The saturation field of the extended Hubbard model on the two-leg ladder with flux π

Spin-½ electrons move on an infinite one-dimensional lattice with sites A and B in each cell. Each cell's bonds, with the far end's cell offset in brackets, are of two types:
  α: A–A(1), with t = 1; B–B(1), with t = −1
  β (rungs): A–B, with t = 1.5
Each site has three bonds.

  H = Σ_bonds [−t T_ij + V q_i q_j] + Σ_sites (U/2) q_i²,

with T_ij = Σ_σ (c†_iσ c_jσ + h.c.) and q_i = n_i − 1. Here V = −0.5 and U = 8. There is n = 1 electron per site. A field adds −ω times the total Sᶻ. What is the least ω = ω_c at which the state with all spins up is a ground state?

Bounds are rounded outwards (lower ones down, upper ones up), and Lanczos's values of Δ up. Percentages come from the printed bounds.

A lower bound on ω_c. The polarized state cannot hop, and is an eigenstate of H with energy 0 per site. If one flipped spin changes H by Δ, a dilute gas of them wins for ω < −Δ. Apply S⁻_A − S⁻_B, summed over the cells R with phase exp(ikR) at k = π. Lanczos's recursion from this state has the diagonal elements 0, 8.5, 8, 2074/257, ≈7.8757 and squared couplings 17, 32/17, 257/17, 71893/66049. Numbers marked ≈ are rounded from exact fractions, which the later steps use. Two vectors give Δ = 4.25 − √(18.0625 + 17) ≤ −1.6713, and further ones −1.6991, −1.7044 and −1.7045.
A larger basis has every configuration, up to translation, that H reaches in a few steps from a flip within one site. With 96 of them, the lowest Δ is about −1.046 at k = 0, −1.088 at π/6, −1.204 at π/3, −1.368 at π/2, −1.535 at 2π/3, −1.659 at 5π/6 and −1.705 at π. At k = π the proved bounds are:
steps | configurations | ω_c is at least
1 | 8 | 1.6713
2 | 16 | 1.6997
3 | 24 | 1.7044
4 | 32 | 1.7045
Going on to 96 configurations adds nothing at this precision.
The flip can also fall apart. A hole at k = 0 changes H by at most 1.5000, and a distant down electron at k = 0 by at most 1.5000, which together prove nothing.

An upper bound. Spread the terms of one cell of H − ωSᶻ over equivalent places in a cluster operator h, or in several (I, II, …). The whole is then a positive sum of symmetric copies of these, so if all spins up is lowest in each, it is an exact ground state. The table has the least ω for which this was proved, with each type of term's total shared equally and with the shares optimized. In equal sharing, each of several clusters counts once for every symmetric copy that it has per cell. All sites are equivalent. Symmetries may change signs of c, so within a type a hopping on a bond of opposite t counts with a minus sign. Sites are named by position, so B1 is site B of cell 1.
row | sites | bonds | equal weights | optimized | excess over 1.7045 | seconds
(a) | A0 B0; A0 A1 | 1β; 1α | 5.427 | 3.710 | 118% | <0.1
(b) | A0 B0 A1 | 1α 1β | 3.675 | 2.978 | 75% | <0.1
(c) | A0 B0 A1 B1 | 2α 2β | 2.258 | 2.258 | 32% | <0.1
(d) | A0 A1 B1 A2 | 2α 1β | 4.154 | 2.572 | 51% | 0.1
(e) | A0 B0 A1 B1 A2 | 3α 2β | 2.572 | 1.956 | 15% | 0.5
(f) | A0 B0 A1 B1 A2 B2 | 4α 3β | 2.153 | 1.867 | 9.5% | 0.7
(g) | A0 B0 A1 B1 A2 B2 A3 | 5α 3β | 2.326 | 1.814 | 6.4% | 3

Row (a), with sites numbered from 1 as listed, has bonds β 12 in I and α 12 in II. At ω = 3.71, take
  h on I = −1.5 T_12 + 3.572(q_1² + q_2²)/2 − 0.5 q_1 q_2 − 3.18(Sᶻ_1 + Sᶻ_2)/2.
  h on II = −2 T_12 + 4.428(q_1² + q_2²)/2 − q_1 q_2 − 4.24(Sᶻ_1 + Sᶻ_2)/2.
All spins up has −1.59 and −2.12. With Sᶻ lower by ½, 1, 3/2, … the lowest levels exceed that by about 1.08, 0.0004, 2.67, 3.18 on I; 1.27, 0.0002, 3.39, 4.24 on II. So ω_c ≤ 3.71.

Row (b) has bonds α 13, β 12. At ω = 2.98, take
  h = −2 T_13 − 1.5 T_12 + 5.989 q_1² + 0.436 q_2² + 1.575 q_3² − q_1 q_3 − 0.5 q_1 q_2 − 2.979 Sᶻ_1 − 1.278 Sᶻ_2 − 1.703 Sᶻ_3.
All spins up has −2.98. The levels exceed that by about 0.60, 0.002, 1.06, 1.23, 5.02, 5.96. So ω_c ≤ 2.98. The table's 2.978 has a separate certificate, not shown, with less rounded coefficients.

Row (e) has bonds α 13 24 35, β 12 34. At ω = 1.96, take
  h = −1.029 T_13 + 0.744 T_24 − 0.227 T_35 − 0.697 T_12 − 0.803 T_34 + 1.145 q_1² + 0.773 q_2² + 4.896 q_3² + 1.194 q_4² − 0.008 q_5² − 1.136 q_1 q_3 − 2.179 q_2 q_4 + 2.315 q_3 q_5 − 1.743 q_1 q_2 + 1.243 q_3 q_4 − 0.957 Sᶻ_1 − 0.858 Sᶻ_2 − 1.101 Sᶻ_3 − 0.893 Sᶻ_4 − 0.111 Sᶻ_5.
All spins up has −1.96. The levels exceed that by about 0.04, 0.002, 0.002, 0.07, 0.12, 0.32, 1.40, 1.98, 3.41, 3.92. So ω_c ≤ 1.96. The table's 1.956 has a separate certificate.

Row (f) has bonds α 13 24 35 46, β 12 34 56. At ω = 1.87, take
  h = −0.998(T_13 + T_35)/2 + 1.002(T_24 + T_46)/2 − 0.575(T_12 + T_56)/2 − 0.925 T_34 + 0.85(q_1² + q_5²)/2 + 0.852(q_2² + q_6²)/2 + 3.171 q_3² + 3.127 q_4² − 0.442(q_1 q_3 + q_3 q_5)/2 − 0.558(q_2 q_4 + q_4 q_6)/2 − 1.254(q_1 q_2 + q_5 q_6)/2 + 0.754 q_3 q_4 − 0.833(Sᶻ_1 + Sᶻ_5)/2 − 0.835(Sᶻ_2 + Sᶻ_6)/2 − 1.035 Sᶻ_3 − 1.037 Sᶻ_4.
All spins up has −1.87. The levels exceed that by about 0.23, 0.001, 0.29, 0.09, 0.36, 0.27, 0.73, 0.89, 1.66, 1.89, 3.54, 3.74. So ω_c ≤ 1.87. The table's 1.867 has a separate certificate.

Row (g) is best, and equal weights reach only 2.153. Result: 1.7045 ≤ ω_c ≤ 1.814. So no larger complex can lie more than 0.1095 per flip below the best of the trial states. The upper bound comes from row (g), by a separate certificate that is not shown.